Certifying the spin gap of [5]dendralene in the Hubbard model

The molecule is C₁₀H₁₂, with the SMILES C=CC(=C)C(=C)C(=C)C=C. Its 10 carbons, numbered in that order, have one π orbital each, and the nine bonds are 1–2–3–4, 5–6, 7–8, 9–10, 3–5, 5–7 and 7–9. The Hamiltonian is H = −t Σ hᵢⱼ + U Σ nᵢ↑nᵢ↓, where hᵢⱼ = Σσ (c†ᵢσ cⱼσ + h.c.) hops along a bond. Here t = 1 and U = 1.5, so energies are in units of t.

For 10 π electrons in this finite lattice model, E(S) is the lowest energy with total spin S. Which spin lies lowest, and by how much?

Bounds are rounded outwards (lower ones down, upper ones up). Gaps and percentages come from the rounded numbers.

The Hückel levels are ±2.189, ±1.618, ±1, ±0.618 and ±0.457, so 10 free electrons close a shell below a gap of 0.914. Atom by atom, the frontier orbitals are (0.26, 0.12, −0.21, −0.45, 0.24, 0.53, −0.21, −0.45, 0.12, 0.26) at −0.457 and (0.26, −0.12, −0.21, 0.45, −0.24, 0.53, −0.21, 0.45, −0.12, 0.26) at 0.457. Atoms 1, 3, 6, 7 and 10 form one sublattice, against five in the other, so Lieb's theorem gives S = 0, but not the size of the gap. The table has the first four of the six possible spins.

S | multiplets | free electrons | E(S) ≤ (Lanczos vector)
0 | 19,404 | −11.76 | −8.561
1 | 29,700 | −10.85 | −7.891
2 | 12,375 | −9.61 | −7.043
3 | 1,925 | −7.61 | −5.658

The trial states suggest Δ = E(1) − E(0) ≈ 0.670, but a positive lower bound on Δ needs a lower bound on E(1) above −8.561. We minimize ⟨H⟩ over moments for which ⟨A†B⟩ is a positive semidefinite matrix, and verify the dual solution in interval arithmetic. The sector enters as ⟨A†Z⟩ = 0 for Z = Σnᵢ − 10 and the total Sᶻ − S and S⁺, which annihilate a multiplet's top state. Moments are averaged over particle–hole conjugation and the symmetry (1↔10, 2↔9, 3↔7, 4↔8). Rung 0 draws A and B from 1, cᵢσ, nᵢ, nᵢ↑nᵢ↓, cᵢ↑cᵢ↓ and the spins Sᵢ, and each later rung adds a family, all together with adjoints, spin-rotated images and i ↔ j.

rung | added | moments | seconds | E(0) ≥ | E(1) ≥ | Δ ≥ | Δ ≤
0 | – | 119 and 208 | 0.2 | −11.764 | −10.850 | −2.289 | 3.873
1 | nᵢ↓cᵢ↑ on the 10 atoms | 152 and 279 | 0.2 | −8.778 | −8.287 | 0.274 | 0.887
2 | Sᶻᵢcⱼ↑ + S⁻ᵢcⱼ↓ on the 9 bonds | 255 and 505 | 0.5 | −8.634 | −8.062 | 0.499 | 0.743
3 | Sᶻᵢcₖ↑ + S⁻ᵢcₖ↓ on the 11 pairs i, k two bonds apart | 473 and 966 | 2.2 | −8.594 | −8.030 | 0.531 | 0.703
4 | c†c and cc on all 45 pairs (the D, Q and G conditions) | 1093 and 2657 | 27 | −8.582 | −7.940 | 0.621 | 0.691
5 | nᵢcⱼ↑ on the 9 bonds | 1268 and 3040 | 35 | −8.581 | −7.935 | 0.626 | 0.690
6 | c†ⱼ↓cᵢ↑cᵢ↓ on the 9 bonds | 1493 and 3523 | 48 | −8.576 | −7.923 | 0.638 | 0.685

Rung 1 is the first to prove Δ > 0, and the last bracket is 7.0% as wide as the expected gap. For the other spins, rung 1 without the condition on S⁺ gives E(S) ≥ −7.322 for all S ≥ 2. So the ground state is a singlet, and these bounds put every other spin at least 0.638 higher. The differences of each rung's two lower bounds, 0.491, 0.572, 0.564, 0.642, 0.646 and 0.653 from rung 1 on, are only estimates. At rung 3, a rotation-invariant mixture with only ⟨S²⟩ ≥ 2 has 473 moments and gives E(1) ≥ −8.588, a loss of 0.558. Keeping Sᶻ = 1 but dropping the condition on S⁺ gives −8.031, a loss of 0.001.

Some uncertified moments at rung 6, beside the symmetry-averaged trial states', are:

moment | S = 0, optimum | S = 0, trial | S = 1, optimum | S = 1, trial
⟨Sᶻ₁⟩ | 0.000 | 0.000 | 0.071 | 0.065
⟨Sᶻ₂⟩ | 0.000 | 0.000 | 0.005 | 0.003
⟨Sᶻ₃⟩ | 0.000 | 0.000 | 0.029 | 0.029
⟨Sᶻ₄⟩ | 0.000 | 0.000 | 0.226 | 0.226
⟨Sᶻ₅⟩ | 0.000 | 0.000 | 0.037 | 0.041
⟨Sᶻ₆⟩ | 0.000 | 0.000 | 0.303 | 0.314
⟨h₁₂⟩ | 1.711 | 1.715 | 1.586 | 1.611
⟨h₂₃⟩ | 0.803 | 0.798 | 0.909 | 0.896
⟨h₃₄⟩ | 1.557 | 1.569 | 1.170 | 1.177
⟨h₃₅⟩ | 0.754 | 0.741 | 0.970 | 0.977
⟨h₅₆⟩ | 1.570 | 1.588 | 1.048 | 1.031
electrons per orbital at −0.618 | 1.914 | 1.916 | 1.790 | 1.805
electrons per orbital at −0.457 | 1.879 | 1.895 | 1.141 | 1.132
electrons per orbital at 0.457 | 0.121 | 0.105 | 0.859 | 0.868
electrons per orbital at 0.618 | 0.086 | 0.084 | 0.210 | 0.195

For other values of U the first rungs give these lower bounds on Δ.

U | E(0) ≤ | E(1) ≤ | difference | rung 1 | rung 2 | rung 3
1 | −9.509 | −8.764 | 0.745 | 0.490 | 0.631 | 0.653
2 | −7.724 | −7.121 | 0.603 | 0.087 | 0.385 | 0.428
4 | −5.304 | −4.892 | 0.412 | −0.372 | 0.085 | 0.185
8 | −3.044 | −2.808 | 0.236 | −0.525 | −0.078 | 0.067
16 | −1.587 | −1.464 | 0.123 | −0.371 | −0.073 | 0.038